Orientation of ¹⁰⁷Ag⁶³Cu in 300 kV/cm and 8 GW/cm²

Treat ¹⁰⁷Ag⁶³Cu as a rigid linear rotor with B = 2.188 GHz. A static field of 300 kV/cm acts on its dipole of 0.05 D, and a nonresonant laser of 8 GW/cm², polarized along that field, acts on its polarizability anisotropy of 8.6 Å³ (B3LYP/def2-TZVPPD). The coupling is 0.5034 GHz per D·kV/cm and 0.3163 GHz per Å³·GW/cm². In units of B, rounded, with constants dropped and nuclear spin ignored,

H = J² − 3.45 cos θ − 9.95 cos²θ,

where θ is the angle between axis and field. The angular momentum J has projection M = 0 on the field. Bound the lowest energy E in this sector, and its ⟨cos θ⟩. All claims are about this model, not about experiment.

Bounds, including derived ones and the tabulated min U and max U, are rounded outwards (lower ones down, upper ones up). Slacks come from the printed numbers.

Put c = cos θ and write the state's θ dependence as f(c). Then H takes f to −(1 − c²)f″ + 2cf′ + (−3.45c − 9.95c²)f. Dropping the derivatives gives E ≥ −13.40, from c = 1. The field-free state f = 1 has ⟨c⟩ = 0 and ⟨c²⟩ = 1/3, so E ≤ −3.316.

For f = exp(∫W dc) the local energy is

U = −3.45c − 9.95c² + 2cW − (1 − c²)(W′ + W²),

and Barta's inequalities put E between its least and greatest values on [−1, 1]. The least is concave in W, so finding a good polynomial W is a convex problem.

W = 1.7 gives U = −2.89 − 0.05c − 7.06c², with minima −9.90 at c = −1 and −10.00 at c = 1.

W = 1.79 + 1.12c gives U = −4.3241 − 3.8796c − 4.6403c² + 4.0096c³ + 1.2544c⁴, with minima −7.840 at c = −1 and −7.857 at c = 0.85.

W = 2.277 + 1.17c − 0.552c² gives U ≈ −6.35473 − 3.12018c − 0.11036c² + 4.41186c³ − 1.44961c⁴ − 1.29168c⁵ + 0.3047c⁶, with minima −7.6100 at c = −1, −7.6090 at c = 0.71 and −7.6100 at c = 1.

In the table, Ritz's upper bound uses a polynomial f of one degree more than W. Degree 25 gives E ≤ −7.56700955, which is 4.25 below the field-free state's energy. Slack is the distance from min U up to that bound, relative to 4.25. The moments are those of the dual optimum, an uncertified distribution on the lowest points of U.

degree of W | min U | slack | max U | Ritz | ⟨c⟩ | ⟨c²⟩ | time
0 | −10.0 | 57% | −2.8 | −5.6 | 0.000 | 1.000 | 30 ms
1 | −7.86 | 6.9% | −3.6 | −7.06 | 0.717 | 0.739 | 50 ms
2 | −7.610 | 1.0% | −5.4 | −7.478 | 0.808 | 0.714 | 60 ms
3 | −7.5734 | 0.15% | −6.57 | −7.556 | 0.822 | 0.712 | 90 ms
5 | −7.56720 | 0.0045% | −7.35 | −7.566963 | 0.824 | 0.712 | 200 ms
7 | −7.567059 | 0.0012% | −6.71 | −7.56700948 | 0.824 | 0.712 | 200 ms
10 | −7.5670114 | 4.4×10⁻⁵% | −7.551 | −7.56700955 | 0.824 | 0.712 | 600 ms

The state of degree 25 has ⟨c⟩ = 0.824 and ⟨c²⟩ = 0.712. Altogether −7.5670114 ≤ E ≤ −7.56700955, or about −16.56 GHz for ¹⁰⁷Ag⁶³Cu. Barta's lower bound is closer than Ritz's upper one at degree 1, 2 and 3. The constant W = 3.45/2 would make U flat, and the bound exact, if the cos²θ coupling were W² ≈ 2.98 in place of 9.95.

E is concave in the coupling x = 3.45 of cos θ, with slope −⟨cos θ⟩. Lower bounds on either side (each from its own W), with the Ritz bound at x (rounded up), therefore enclose the slope. W of degree 0 gives E ≥ −11 at x = −6.55 and E ≥ −17 at 13.45, so (−11 + 7)/10 ≤ ⟨cos θ⟩ ≤ (−7 + 17)/10, or −0.4 ≤ ⟨cos θ⟩ ≤ 1.0 (one side is trivial). W of degree 1 gives E ≥ −5.79 at x = 0.45 and E ≥ −10.07 at 6.45, so (−5.79 + 7.56)/3 ≤ ⟨cos θ⟩ ≤ (−7.56 + 10.07)/3, or 0.59 ≤ ⟨cos θ⟩ ≤ 0.84. W of degree 10 gives E ≥ −7.542284 at x = 3.42 and E ≥ −7.591746 at 3.48, so (−7.542284 + 7.567009)/0.03 ≤ ⟨cos θ⟩ ≤ (−7.567009 + 7.591746)/0.03, or 0.82416 ≤ ⟨cos θ⟩ ≤ 0.82457. The mean dipole of ¹⁰⁷Ag⁶³Cu along the field is between 0.041208 and 0.041229 D.

Gaps and ratios use the printed bounds unless stated. Intermediate decimals and uncertified values are each rounded from full precision. The final lower bound is the table's at degree 10.